Four spins coupled to two boson modes

X and Z are Pauli matrices, a string is a product of them, and a₁ and a₂ annihilate bosons. Enclose the lowest eigenvalue E₀ of
  (a) H = −2Z₁Z₃ − Z₃Z₄ − X₁ − X₂ − 3X₃ − 2X₄ + a₁†a₁ + (a₁ + a₁†)(Z₁ + Z₂ + Z₃ + 2Z₄) + 4a₂†a₂ + (a₂ + a₂†)(−Z₁ + Z₃ + Z₄)
  (b) H = Z₁Z₃ − Z₃Z₄ − X₁ − 3X₂ − X₃ − 3X₄ + 2a₁†a₁ + (a₁ + a₁†)(2Z₁ + Z₂ + 2Z₃ + Z₄) + a₂†a₂ + (a₂ + a₂†)(2Z₁ + Z₃ + 2Z₄)
  (c) H = Z₁Z₃ − Z₃Z₄ − 3X₁ − 2X₂ − 3X₃ − 4X₄ + 4a₁†a₁ + (a₁ + a₁†)(Z₁ + 2Z₂ + Z₃ + 2Z₄) + 2a₂†a₂ + (a₂ + a₂†)(2Z₁ + 2Z₃ + Z₄)

Bounds are rounded outwards (lower ones down, upper ones up). Percentages come from the rounded numbers as printed.

(a) A mode of frequency ω that couples to a spin operator Q has ωa†a + (a + a†)Q = ω(a + Q/ω)†(a + Q/ω) − Q²/ω. The first term is nonnegative, and is dropped. Here Q²/ω is
  (Z₁ + Z₂ + Z₃ + 2Z₄)²/1 = 7 + 2Z₁Z₂ + 2Z₁Z₃ + 4Z₁Z₄ + 2Z₂Z₃ + 4Z₂Z₄ + 4Z₃Z₄, for a₁
  (−Z₁ + Z₃ + Z₄)²/4 = 3/4 − (1/2)Z₁Z₃ − (1/2)Z₁Z₄ + (1/2)Z₃Z₄, for a₂
so H ≥ −31/4 + K, with K = −(7/2)Z₁Z₃ − (11/2)Z₃Z₄ − X₁ − X₂ − 3X₃ − 2X₄ − 2Z₁Z₂ − (7/2)Z₁Z₄ − 2Z₂Z₃ − 4Z₂Z₄. On any set of mutually anticommuting strings P, Σ⟨P⟩² ≤ 1, because the operator Σ⟨P⟩P has the mean Σ⟨P⟩² and squares to that same number. These inequalities can be added with weights. The weighted sets
  2 × {X₁, Z₁Z₂}
  1 × {Z₁Z₃, X₁}
  3 × {Z₁Z₃, X₃}
  1 × {X₂, Z₂Z₃}
  1 × {X₃, Z₂Z₃}
  4 × {X₄, Z₁Z₄}
  2 × {X₂, Z₂Z₄}
  2 × {X₄, Z₂Z₄}
  6 × {Z₃Z₄, X₃}
add up to 4⟨Z₁Z₃⟩² + 6⟨Z₃Z₄⟩² + 3⟨X₁⟩² + 3⟨X₂⟩² + 10⟨X₃⟩² + 6⟨X₄⟩² + 2⟨Z₁Z₂⟩² + 4⟨Z₁Z₄⟩² + 2⟨Z₂Z₃⟩² + 4⟨Z₂Z₄⟩² ≤ 22. By Cauchy–Schwarz, with each squared coupling divided by its coefficient in that sum,
  ⟨K⟩² ≤ 22·((49/4)/4 + (121/4)/6 + 1/3 + 1/3 + 9/10 + 4/6 + 4/2 + (49/4)/4 + 4/2 + 16/4) = 2354/5,
so E₀ ≥ −29.4480.

For an upper bound, give the spins (⟨Z⟩, ⟨X⟩) = (1, 0), (1, 0), (0.96, 0.28), (1, 0), so that ⟨Q⟩ is 4.96 for a₁ and 0.96 for a₂. A coherent state with a = −⟨Q⟩/ω adds −⟨Q⟩²/ω, and ⟨H⟩ = −2·0.96 − 0.96 − 3·0.28 − 24.6016 − 0.25·0.9216 = −28.552.

Hence −29.4480 ≤ E₀ ≤ −28.552, a gap of 3.1% of the trial energy's depth below the mean over all spin states with no bosons (at 0).

(b) Here Q²/ω is
  (2Z₁ + Z₂ + 2Z₃ + Z₄)²/2 = 5 + 2Z₁Z₂ + 4Z₁Z₃ + 2Z₁Z₄ + 2Z₂Z₃ + Z₂Z₄ + 2Z₃Z₄, for a₁
  (2Z₁ + Z₃ + 2Z₄)²/1 = 9 + 4Z₁Z₃ + 8Z₁Z₄ + 4Z₃Z₄, for a₂
so H ≥ −14 + K, with K = −7Z₁Z₃ − 7Z₃Z₄ − X₁ − 3X₂ − X₃ − 3X₄ − 2Z₁Z₂ − 10Z₁Z₄ − 2Z₂Z₃ − Z₂Z₄. The weighted sets
  2 × {X₂, Z₁Z₂}
  4 × {Z₁Z₃, X₁}
  2 × {Z₁Z₃, X₃}
  2 × {X₂, Z₂Z₃}
  9 × {X₄, Z₁Z₄}
  1 × {X₂, Z₂Z₄}
  2 × {Z₃Z₄, X₃}
  4 × {Z₃Z₄, X₄}
add up to 6⟨Z₁Z₃⟩² + 6⟨Z₃Z₄⟩² + 4⟨X₁⟩² + 5⟨X₂⟩² + 4⟨X₃⟩² + 13⟨X₄⟩² + 2⟨Z₁Z₂⟩² + 9⟨Z₁Z₄⟩² + 2⟨Z₂Z₃⟩² + ⟨Z₂Z₄⟩² ≤ 26. By Cauchy–Schwarz,
  ⟨K⟩² ≤ 26·(49/6 + 49/6 + 1/4 + 9/5 + 1/4 + 9/13 + 4/2 + 100/9 + 4/2 + 1) = 41461/45,
so E₀ ≥ −44.3539.

For an upper bound, give the spins (⟨Z⟩, ⟨X⟩) = (−1, 0), (−0.8, 0.6), (−1, 0), (−1, 0), so that ⟨Q⟩ is −5.8 for a₁ and −5 for a₂. Then ⟨H⟩ = (−1)·(−1) − (−1)·(−1) − 3·0.6 − 0.5·33.64 − 25 = −43.62.

Hence −44.3539 ≤ E₀ ≤ −43.62, a gap of 1.7% of the trial energy's depth below the mean over all spin states with no bosons (at 0).

(c) Here Q²/ω is
  (Z₁ + 2Z₂ + Z₃ + 2Z₄)²/4 = 5/2 + Z₁Z₂ + (1/2)Z₁Z₃ + Z₁Z₄ + Z₂Z₃ + 2Z₂Z₄ + Z₃Z₄, for a₁
  (2Z₁ + 2Z₃ + Z₄)²/2 = 9/2 + 4Z₁Z₃ + 2Z₁Z₄ + 2Z₃Z₄, for a₂
so H ≥ −7 + K, with K = −(7/2)Z₁Z₃ − 4Z₃Z₄ − 3X₁ − 2X₂ − 3X₃ − 4X₄ − Z₁Z₂ − 3Z₁Z₄ − Z₂Z₃ − 2Z₂Z₄. The weighted sets
  2 × {X₁, Z₁Z₂}
  5 × {Z₁Z₃, X₁}
  2 × {Z₁Z₃, X₃}
  2 × {X₂, Z₂Z₃}
  6 × {X₄, Z₁Z₄}
  3 × {X₂, Z₂Z₄}
  1 × {X₄, Z₂Z₄}
  6 × {Z₃Z₄, X₃}
  2 × {Z₃Z₄, X₄}
add up to 7⟨Z₁Z₃⟩² + 8⟨Z₃Z₄⟩² + 7⟨X₁⟩² + 5⟨X₂⟩² + 8⟨X₃⟩² + 9⟨X₄⟩² + 2⟨Z₁Z₂⟩² + 6⟨Z₁Z₄⟩² + 2⟨Z₂Z₃⟩² + 4⟨Z₂Z₄⟩² ≤ 29. By Cauchy–Schwarz,
  ⟨K⟩² ≤ 29·((49/4)/7 + 16/8 + 9/7 + 4/5 + 9/8 + 16/9 + 1/2 + 9/6 + 1/2 + 4/4) = 894389/2520,
so E₀ ≥ −25.8393.

For an upper bound, give the spins (⟨Z⟩, ⟨X⟩) = (−0.96, 0.28), (−0.96, 0.28), (−0.96, 0.28), (−0.96, 0.28), so that ⟨Q⟩ is −5.76 for a₁ and −4.8 for a₂. Then ⟨H⟩ = (−0.96)·(−0.96) − (−0.96)·(−0.96) − 3·0.28 − 2·0.28 − 3·0.28 − 4·0.28 − 0.25·33.1776 − 0.5·23.04 = −23.1744.

Hence −25.8393 ≤ E₀ ≤ −23.1744, a gap of 11% of the trial energy's depth below the mean over all spin states with no bosons (at 0).